Thermal correlation of the spin-½ transverse-field Ising antiferromagnet on the orthogonal-dimer chain at T = 8

The infinite orthogonal-dimer chain has sites A, B, C and D in each cell (x). With a bare letter meaning cell 0, the bonds of type 1 are the translates of A–B, A–C, B–D and C–D; those of type 2 are the translates of A–D(−1) and B–C. Each site has Pauli matrices X, Y, Z, and H is the sum of XᵢXⱼ over bonds of type 1, 2 XᵢXⱼ over bonds of type 2 and −3 Zᵢ over sites. Bound ⟨X₁X₂⟩, where spin 1 is on A and spin 2 is on D(−1), in any equilibrium state at temperature T = 8 that has all of H's symmetries.

Bounds are rounded outwards (lower ones down, upper ones up), unless marked "about". Gaps come from the printed numbers.

In equilibrium no local operator a can lower the free energy, which gives the energy–entropy balance ⟨a†[H,a]⟩/T ≥ ⟨a†a⟩ ln(⟨a†a⟩/⟨aa†⟩). The right side is convex, and so at least its tangent (1 + t)⟨a†a⟩ − c⟨aa†⟩ whenever c ≥ eᵗ.

Number the nearby sites 3 = B, 4 = C, 5 = B(−1), 6 = C(−1). Then [H, X₁] = −6iY₁ and [H, Z₁] = −2iY₁X₃ − 2iY₁X₄ − 4iY₁X₂, and so on. Symmetry, with complex conjugation, reduces the averages needed below to m₁ = ⟨X₁X₂⟩, m₂ = ⟨Y₁Y₂⟩, m₃ = ⟨Z₁Z₂⟩, m₄ = ⟨X₁X₃⟩, m₅ = ⟨X₂X₃⟩, m₆ = ⟨Z₁⟩ and m₇ = ⟨Z₁X₂X₃⟩. Each inequality is scaled to whole numbers.

For a lower bound:
a = −iY₂ + X₁Z₂ + iY₁ − Z₁X₂ has ⟨a†a⟩ = 4 − 4m₁ − 4m₂ − 4m₃, ⟨aa†⟩ = 4 + 4m₁ − 4m₂ + 4m₃ and ⟨a†[H,a]⟩ = 16 − 16m₁ − 16m₂ − 16m₃ − 16m₄ + 16m₅, and with t = 1, c = 11/4 gives 5 + 17m₁ − 5m₂ + 17m₃ − 2m₄ + 2m₅ ≥ 0.
a = X₂ − iY₂ + X₁Z₂ has ⟨a†a⟩ = 3 − 2m₁ + 2m₆, ⟨aa†⟩ = 3 + 2m₁ − 2m₆ and ⟨a†[H,a]⟩ = 20 − 14m₁ − 6m₂ − 8m₄ + 8m₅ + 22m₆ + 4m₇, and with t = 3/2, c = 9/2 gives 34 + 49m₁ − 3m₂ − 4m₄ + 4m₅ − 45m₆ + 2m₇ ≥ 0.
a = Z₂ − iX₁Y₂ − iY₁X₂ + Z₁ has ⟨a†a⟩ = 4 − 4m₁ + 4m₂ + 4m₃, ⟨aa†⟩ = 4 + 4m₁ − 4m₂ + 4m₃ and ⟨a†[H,a]⟩ = 16 − 16m₁ + 16m₂ + 16m₃ − 16m₄ + 16m₅ + 48m₆, and with t = 3/2, c = 9/2 gives 5 + 13m₁ − 13m₂ + 5m₃ − m₄ + m₅ + 3m₆ ≥ 0.
a = −iY₂ + X₁Z₂ − iY₁ + Z₁X₂ has ⟨a†a⟩ = 4 − 4m₁ + 4m₂ + 4m₃, ⟨aa†⟩ = 4 + 4m₁ + 4m₂ − 4m₃ and ⟨a†[H,a]⟩ = 16 − 16m₁ + 16m₂ + 16m₃ − 16m₄ + 16m₅ + 48m₆, and with t = 3/2, c = 9/2 gives 5 + 13m₁ + 5m₂ − 13m₃ − m₄ + m₅ + 3m₆ ≥ 0.
The positive operator (1 − X₂X₃)(1 + X₁X₃) gives 1 − m₁ + m₄ − m₅ ≥ 0.
Added with weights 20, 2, 2, 27, 76, these make 389 + 739m₁ + 3m₂ − m₃ − m₄ + m₅ − 3m₆ + 4m₇ ≥ 0. As no m exceeds 1 in size, m₁ ≥ −402/739, about −0.544.

For an upper bound:
a = Z₂ + iX₁Y₂ − iY₁X₂ − Z₁ has ⟨a†a⟩ = 4 + 4m₁ + 4m₂ − 4m₃, ⟨aa†⟩ = 4 − 4m₁ − 4m₂ − 4m₃ and ⟨a†[H,a]⟩ = −16 − 16m₁ − 16m₂ + 16m₃ − 16m₄ − 16m₅, and with t = 1/8, c = 17/15 gives −59 − 331m₁ − 331m₂ + 59m₃ − 60m₄ − 60m₅ ≥ 0.
a = −iY₂ − X₁Z₂ − iY₁ − Z₁X₂ has ⟨a†a⟩ = 4 + 4m₁ + 4m₂ − 4m₃, ⟨aa†⟩ = 4 − 4m₁ + 4m₂ + 4m₃ and ⟨a†[H,a]⟩ = −16 − 16m₁ − 16m₂ + 16m₃ − 16m₄ − 16m₅, and with t = 1/8, c = 17/15 gives −59 − 331m₁ − 59m₂ + 331m₃ − 60m₄ − 60m₅ ≥ 0.
a = Z₂ + X₁X₂ + iX₁Y₂ + Z₁ has ⟨a†a⟩ = 4 + 2m₁ − 2m₂ + 2m₃ − 2m₆, ⟨aa†⟩ = 4 − 2m₁ + 2m₂ + 2m₃ + 2m₆ and ⟨a†[H,a]⟩ = −20 − 24m₁ + 20m₂ − 20m₃ − 12m₄ − 8m₅ + 32m₆ + 8m₇, and with t = −1/8, c = 23/26 gives −128 − 339m₁ + 313m₂ − 129m₃ − 78m₄ − 52m₅ + 391m₆ + 52m₇ ≥ 0.
a = X₂ − iY₂ − X₁Z₂ has ⟨a†a⟩ = 3 + 2m₁ + 2m₆, ⟨aa†⟩ = 3 − 2m₁ − 2m₆ and ⟨a†[H,a]⟩ = 4 − 2m₁ + 6m₂ − 8m₄ − 8m₅ + 14m₆ − 4m₇, and with t = 1/2, c = 5/3 gives 12 − 79m₁ + 9m₂ − 12m₄ − 12m₅ − 55m₆ − 6m₇ ≥ 0.
The positive operator (1 + X₂X₃)(1 + X₁X₃) gives 1 + m₁ + m₄ + m₅ ≥ 0.
Added with weights 10, 2, 9, 64, 1951, these make 859 − 10128m₁ − 35m₂ + 91m₃ − 239m₄ − 5m₅ − m₆ + 84m₇ ≥ 0. As no m exceeds 1 in size, m₁ ≤ 219/1688, about 0.130.

Imposing this for every a on k connected sites, at 12 equally spaced t up to ±1.1, with stationarity and positive density matrices on k + 1 sites, is a semidefinite program. Gaps are relative to the size of a 14-site cluster's uncertified −0.22.
k | shapes of k sites | unknown averages | m₁ ≥ | m₁ ≤ | gap | time
1 | 2 | 11 | −0.981 | 0.934 | 870% | 0.1 s
2 | 3 | 34 | −0.313 | −0.137 | 80% | 0.3 s
3 | 3 | 154 | −0.259 | −0.196 | 29% | 3 s

At k = 3, the range is [−1.000, 1.000] without the balance inequalities, [−0.392, −0.194] with only the negative t, [−0.260, −0.157] with only the positive t, and [−0.265, −0.192] with four t up to ±0.9. Leaving out stationarity gives [−0.287, −0.164]. At other temperatures, with the t spaced to suit, it is [−0.065, −0.059] at T = 32, [−0.132, −0.113] at T = 16, [−0.416, −0.284] at T = 4 and [−0.457, −0.313] at T = 2.